Two strictly correlated dipoles in a Gaussian dot

In the continuous plane, two dipoles have a density ρ ∝ exp(−r²). Pairs at distance d repel with w = 1/d³. V is the least mean repulsion of any plan, a joint distribution of the two positions with density ρ.

Bounds on the repulsion are rounded outwards (lower ones down, upper ones up). Gaps come from the printed numbers.

The distance is at most r₁ + r₂, with equality on opposite sides of the centre. Its mean is therefore at most ∫rρ ≈ 1.772, and as w is falling and convex, V ≥ w(∫rρ) ≥ 0.179. Convexity also makes it best to match small radii with large ones, since swapping partners brings two distances closer together whenever one pair has both larger radii. With N(r) the mean number within r, the optimal plan has N(r₁) = t and N(r₂) = 2 − t, for t uniform in (0, 1). The two radii meet at r = 0.833.

To bound its energy, cut t into K equal slices. Since w is convex, a pair's mean repulsion in a slice is at least w at its mean distance (Jensen), and at most the chord of w there, drawn across all distances that the positions' ranges allow (w at the least, if they are unbounded). For K = 5, with the chords from unrounded radii:
t | inner radius | outer radius | mean distance | repulsion ≥ | ≤
0 to 0.2 | 0 to 0.325 | 1.52 to ∞ | 0.214 + 1.80 | 0.122 | 0.287
0.2 to 0.4 | 0.325 to 0.472 | 1.27 to 1.52 | 0.402 + 1.38 | 0.176 | 0.190
0.4 to 0.6 | 0.472 to 0.597 | 1.10 to 1.27 | 0.5358 + 1.179 | 0.198 | 0.208
0.6 to 0.8 | 0.597 to 0.715 | 0.957 to 1.10 | 0.6562 + 1.025 | 0.210 | 0.218
0.8 to 1 | 0.715 to 0.833 | 0.833 to 0.957 | 0.773 + 0.894 | 0.215 | 0.223

Averaging over the slices, with the last upper bound standing for V in gap/V:
K | V ≥ | V ≤ | gap/V | time
1 | 0.179 | 1.733 | 837% | <0.01 s
2 | 0.182 | 0.437 | 137% | <0.01 s
5 | 0.1842 | 0.2252 | 22% | <0.01 s
20 | 0.1853 | 0.1889 | 1.9% | 0.02 s
100 | 0.185524 | 0.185789 | 0.14% | 0.07 s
500 | 0.1855398 | 0.1855648 | 0.013% | 0.3 s

The dual certificate is the Kantorovich potential u, with u′(r) = w′(r + f), where f is the partner's radius, and u(∞) = 0. Then u(r₁) + u(r₂) − w(d) is greatest on the plan, where it equals 0.672, so V = ∫ρu − 0.672. Uncertified values:
r | N(r) | f | w(r + f) | u(r) | u(f)
0.071 | 0.010 | 2.30 | 0.075 | 0.668 | 0.079
0.16 | 0.051 | 1.92 | 0.111 | 0.656 | 0.127
0.28 | 0.151 | 1.608 | 0.149 | 0.632 | 0.188
0.4 | 0.296 | 1.38 | 0.177 | 0.600 | 0.248
0.5 | 0.442 | 1.228 | 0.194 | 0.568 | 0.297
0.6 | 0.605 | 1.094 | 0.206 | 0.533 | 0.345
0.69 | 0.758 | 0.985 | 0.213 | 0.499 | 0.385
0.77 | 0.895 | 0.897 | 0.216 | 0.469 | 0.419
0.86 | 1.045 | 0.8055 | 0.216 | 0.434 | 0.455
1 | 1.264 | 0.677 | 0.212 | 0.380 | 0.504
1.3 | 1.631 | 0.452 | 0.186 | 0.274 | 0.584
1.6 | 1.845 | 0.284 | 0.150 | 0.190 | 0.631